Partition function of an Ising spin glass on a sawtooth ring of 8 triangles

Spins σ = ±1 on sites a to p have H = −ΣJσσ′ over 24 bonds.
J = 1: ao, de, ef, fg, hi, km, lm, mo, no
J = −1: ap, cd, gh, gi, ik, mn
J = 3: ab, ac, bc, jk, kl, op
J = −3: ce, eg, ij
Bound ln Z at kT = 3.

Bounds are rounded outwards (lower ones down, upper ones up), and the gaps between them come from the printed numbers.

As a trial state, keep only the tree ab, ac, ce, de, ef, eg, gi, hi, ij, jk, kl, km, mo, no, op. Correlations multiply along it, with t₁ = tanh(1/3) = 0.3215 and t₃ = tanh(1) = 0.7616, so the other bonds' J⟨σσ⟩ are: ao via cegijkm, t₁³t₃⁵; ap via cegijkmo, −t₁³t₃⁶; bc via a, 3t₃²; cd via e, t₁t₃; fg via e, −t₁t₃; gh via i, t₁²; ik via j, t₃²; lm via k, t₁t₃; mn via o, −t₁². Gibbs–Bogoliubov adds (t₁t₃ + 4t₃² + t₁³t₃⁵ − t₁³t₃⁶)/T to 16 ln 2 + 8 ln cosh(1) + 7 ln cosh(1/3), so ln Z ≥ 15.798. Retuning the tree's correlations gives 16.148, with ef moving most, to 0.08.

If a random tree contains each bond with probability ρ, then H is the mean of tree models with couplings J/ρ, and convexity bounds ln Z from above. With the two trees
ab, ac, ao, ce, de, eg, fg, hi, ij, jk, kl, lm, mn, mo, op
ac, ap, bc, cd, ce, ef, eg, gh, gi, ij, ik, kl, km, no, op
equally likely, ln Z ≤ 16 ln 2 + (3/2) ln cosh(2) + 6 ln cosh(1) + (15/2) ln cosh(2/3) ≤ 17.237. Weighting all spanning trees by Π|J| makes ρ = |J| times the effective resistance: it runs from 103/289 on ik to about 0.84 on kl. The unrounded values give 17.337.

Any n sites can hold Σρ ≤ n − 1, and within that limit the best ρ evens out |J|/ρ. Taking the densest part each time, and then contracting it, gives ab, ac, bc, with Σ|J| = 9 for two tree bonds; then ij, ik, jk, with Σ|J| = 7 for two tree bonds; then ce, eg, with Σ|J| = 6 for two tree bonds; then kl, with Σ|J| = 3 for one tree bond; then op, with Σ|J| = 3 for one tree bond; then the rest, with Σ|J| = 14 for seven tree bonds. So ln Z ≤ 16 ln 2 + 2 ln cosh(3/2) + 2 ln cosh(7/6) + 4 ln cosh(1) + 7 ln cosh(2/3) ≤ 17.121, whatever the signs.

Splitting Z by the relative signs of some spins merges them into one, which feels the sum of their fields. Each line bounds one branch's ln Z with its own best ρ, after any constant ΣJσσ′/T among the merged spins.
o = p: field m + n; 1 + 15 ln 2 + 2 ln cosh(3/2) + 2 ln cosh(7/6) + 3 ln cosh(1) + 3 ln cosh(2/3) + 4 ln cosh(1/2) ≤ 16.645
o = −p: field 2a + m + n; −1 + 15 ln 2 + 2 ln cosh(3/2) + 2 ln cosh(7/6) + 3 ln cosh(1) + 7 ln cosh(2/3) ≤ 14.994
o = p = n: field 0; 4/3 + 14 ln 2 + 2 ln cosh(3/2) + 2 ln cosh(7/6) + 3 ln cosh(1) + 3 ln cosh(2/3) + 2 ln cosh(1/2) ≤ 16.0445
o = p = −n: field 2m; 2/3 + 14 ln 2 + 2 ln cosh(3/2) + 2 ln cosh(7/6) + 3 ln cosh(1) + 4 ln cosh(2/3) + 2 ln cosh(1/2) ≤ 15.5853
o = −p = n: field 2a; −2/3 + 14 ln 2 + 2 ln cosh(3/2) + 2 ln cosh(7/6) + 3 ln cosh(1) + 4 ln cosh(2/3) + 2 ln cosh(1/2) ≤ 14.2520
o = −p = −n: field 2a + 2m; −4/3 + 14 ln 2 + 2 ln cosh(3/2) + 2 ln cosh(7/6) + 3 ln cosh(1) + 3 ln cosh(7/9) + 3 ln cosh(2/3) ≤ 13.9660
The table sums Z over these branches and those of further splits, giving each its own retuned tree for the lower bound. The spins are picked greedily for the upper bound, in an untimed search. Gaps are relative to ln Z − 16 ln 2, which by enumeration is 5.248.
spins merged | ln Z ≥ | ln Z ≤ | gap | time
op | 16.172 | 16.821 | 12% | 0.1 s
opn | 16.217 | 16.699 | 9.2% | 0.2 s
opnm | 16.211 | 16.716 | 9.6% | 0.5 s
opnml | 16.228 | 16.696 | 8.9% | 0.9 s
opnmlj | 16.233 | 16.683 | 8.6% | 2 s
opnmljk | 16.236 | 16.657 | 8.0% | 3 s
opnmljki | 16.238 | 16.657 | 8.0% | 5 s

Of eight rings of 3 bonds, aop, efg and mno are frustrated. Enumeration gives the levels −36 (×12), −32 (×78), −28 (×248), −24 (×708), … and ln Z = 16.338. Bethe's choice ρ = 1 gives 15.813, which the bounds already show to be too low. At other temperatures, without branching, ln Z is bounded as follows.
T | tree ≥ | exact | reweighted ≤
12 | 11.38 | 11.44 | 11.54
6 | 12.37 | 12.51 | 12.80
3/2 | 26.71 | 26.94 | 29.26
3/4 | 50.20 | 50.52 | 56.73